Li²⁺ in a spherical cavity with a screening cloud: hypervirial bounds

In atomic units, H = −½∇² − 3/r + 3 − r² acts in the 3D continuum region r < 1, with ψ = 0 at r = 1. The terms after the first two are the potential of a uniform cloud of charge −2 that fills the ball. Use moments of the density to locate E, the lowest level with ℓ = 1, and its force on the wall at r = R = 1, meaning −∂E/∂R at fixed potential. Levels are counted within that sector.

Bounds, including intermediate ones, are rounded outwards (lower ones down, upper ones up), and the e at which the search starts is rounded down. Gaps come from the printed numbers.

With r = x and e = 2E, u = r × (radial function) obeys −u″ + Qu = eu, where Q = 2/x² − 6/x + 6 − 2x². Let ∫u² dx = 1 and w = u′(1)². For g(0) = 0, the commutator with g∂ + ∂g gives ⟨Dg⟩ = g(1)w, where Dg = ½g‴ + 2(e − Q)g′ − Q′g. So
  g = x: w = 2e + 6⟨1/x⟩ − 12 + 8⟨x²⟩
  g = x²: w = 4e⟨x⟩ − 4⟨1/x⟩ + 18 − 24⟨x⟩ + 12⟨x³⟩
  g = x³: w = 6e⟨x²⟩ − 5 + 30⟨x⟩ − 36⟨x²⟩ + 16⟨x⁴⟩
  g = x⁴: w = 8e⟨x³⟩ + 42⟨x²⟩ − 48⟨x³⟩ + 20⟨x⁵⟩
  g = x⁵: w = 10e⟨x⁴⟩ + 14⟨x²⟩ + 54⟨x³⟩ − 60⟨x⁴⟩ + 24⟨x⁶⟩
  g = x⁶: w = 12e⟨x⁵⟩ + 40⟨x³⟩ + 66⟨x⁴⟩ − 72⟨x⁵⟩ + 28⟨x⁷⟩
  g = x⁷: w = 14e⟨x⁶⟩ + 81⟨x⁴⟩ + 78⟨x⁵⟩ − 84⟨x⁶⟩ + 32⟨x⁸⟩
If Dg > 0 inside and g(1) ≤ 0, the two sides have opposite signs, so no level has that e. Dg is linear in e, so checking two energies excludes all between. The windows below are placed knowing the levels, from local-energy bounds.

The terms 3 − r² are at least 2. Removing the wall at r = 1 lowers every level, to the Coulomb level n = 1 + 1 = 2, so E ≥ −3²/(2·2²) + 2 = 0.8750. The search therefore starts at e = 1.

g = x − 3x² + 2x³ has g(1) = 0 and
  x·Dg = e(2x − 12x² + 12x³) + 18 − 76x + 132x² − 64x³ − 36x⁴ + 32x⁵.
At e = 1 that is 18 − 74x + 120x² − 52x³ − 36x⁴ + 32x⁵, whose coefficients of x^j(1 − x)^(5 − j) are 18, 16, 4, 44, 14, 8.
At e = 7 that is 18 − 62x + 48x² + 20x³ − 36x⁴ + 32x⁵, which stays above 0.063 on 0 < x < 1, coming closest near x = 0.55.
This excludes 1 ≤ e ≤ 7.

g = x + x² + 12x³ − 52x⁴ + 57x⁵ − 19x⁶ has g(1) = 0 and
  x·Dg = e(2x + 4x² + 72x³ − 416x⁴ + 570x⁵ − 228x⁶) + 2 − 54x + 336x² − 1810x³ + 4826x⁴ − 4482x⁵ + 328x⁶ + 1368x⁷ − 532x⁸.
At e = 7 that is 2 − 40x + 364x² − 1306x³ + 1914x⁴ − 492x⁵ − 1268x⁶ + 1368x⁷ − 532x⁸, which stays above 0.51 on 0 < x < 1, coming closest near x = 0.09.
At e = 10 that is 2 − 34x + 376x² − 1090x³ + 666x⁴ + 1218x⁵ − 1952x⁶ + 1368x⁷ − 532x⁸, which stays above 0.26 on 0 < x < 1, coming closest near x = 0.55.
This excludes 7 ≤ e ≤ 10.

g = x + x² − 92x³ + 397x⁴ − 658x⁵ + 481x⁶ − 130x⁷ has g(1) = 0 and
  x·Dg = e(2x + 4x² − 552x³ + 3176x⁴ − 6580x⁵ + 5772x⁶ − 1820x⁷) + 2 + 466x − 2784x² + 10782x³ − 35336x⁴ + 59224x⁵ − 36832x⁶ − 4872x⁷ + 13468x⁸ − 4160x⁹.
At e = 25 that is 2 + 516x − 2684x² − 3018x³ + 44064x⁴ − 105276x⁵ + 107468x⁶ − 50372x⁷ + 13468x⁸ − 4160x⁹, which stays above 0.48 on 0 < x < 1, coming closest near x = 0.36.
At e = 28 that is 2 + 522x − 2672x² − 4674x³ + 53592x⁴ − 125016x⁵ + 124784x⁶ − 55832x⁷ + 13468x⁸ − 4160x⁹, which stays above 0.61 on 0 < x < 1, coming closest near x = 0.74.
This excludes 25 ≤ e ≤ 28.

Local-energy bounds show that the lowest level is the only one between e = 10 and 25, with the next Δ ≈ 36.6 higher. For each degree of g, linear programs extend chains of excluded windows inwards from those two values until the steps become small, each aimed part of the way to the known level and checked exactly. On what is left, any g with g(1) = 1 puts w between the extremes of Dg.
degree | new windows | e ≥ | e ≤ | gap/Δ | w ≥ | w ≤ | seconds
4 | 0 | 10 | 25 | 0.41 | 21 | 55 | 0.06
6 | 3 | 10 | 25 | 0.41 | 23 | 54 | 0.1
8 | 12 | 13.6 | 15.1 | 0.041 | 30.0 | 32.9 | 0.3
10 | 26 | 13.9813 | 13.9869 | 1.5e-4 | 30.630 | 30.643 | 0.7
12 | 3 | 13.9814 | 13.9851 | 1.0e-4 | 30.6310 | 30.6387 | 0.3
The best of these give 6.9907 ≤ E ≤ 6.9926, and the force w/(2R³) = w/2 lies between 15.3155 and 15.3194.

The eigenfunction has e ≈ 13.98, ⟨1/x⟩ ≈ 1.989, ⟨x⟩ ≈ 0.5616 and ⟨x²⟩ ≈ 0.3419 (uncertified), so the first relation reads w ≈ 27.96 + 11.93 − 12.00 + 2.74 ≈ 30.6.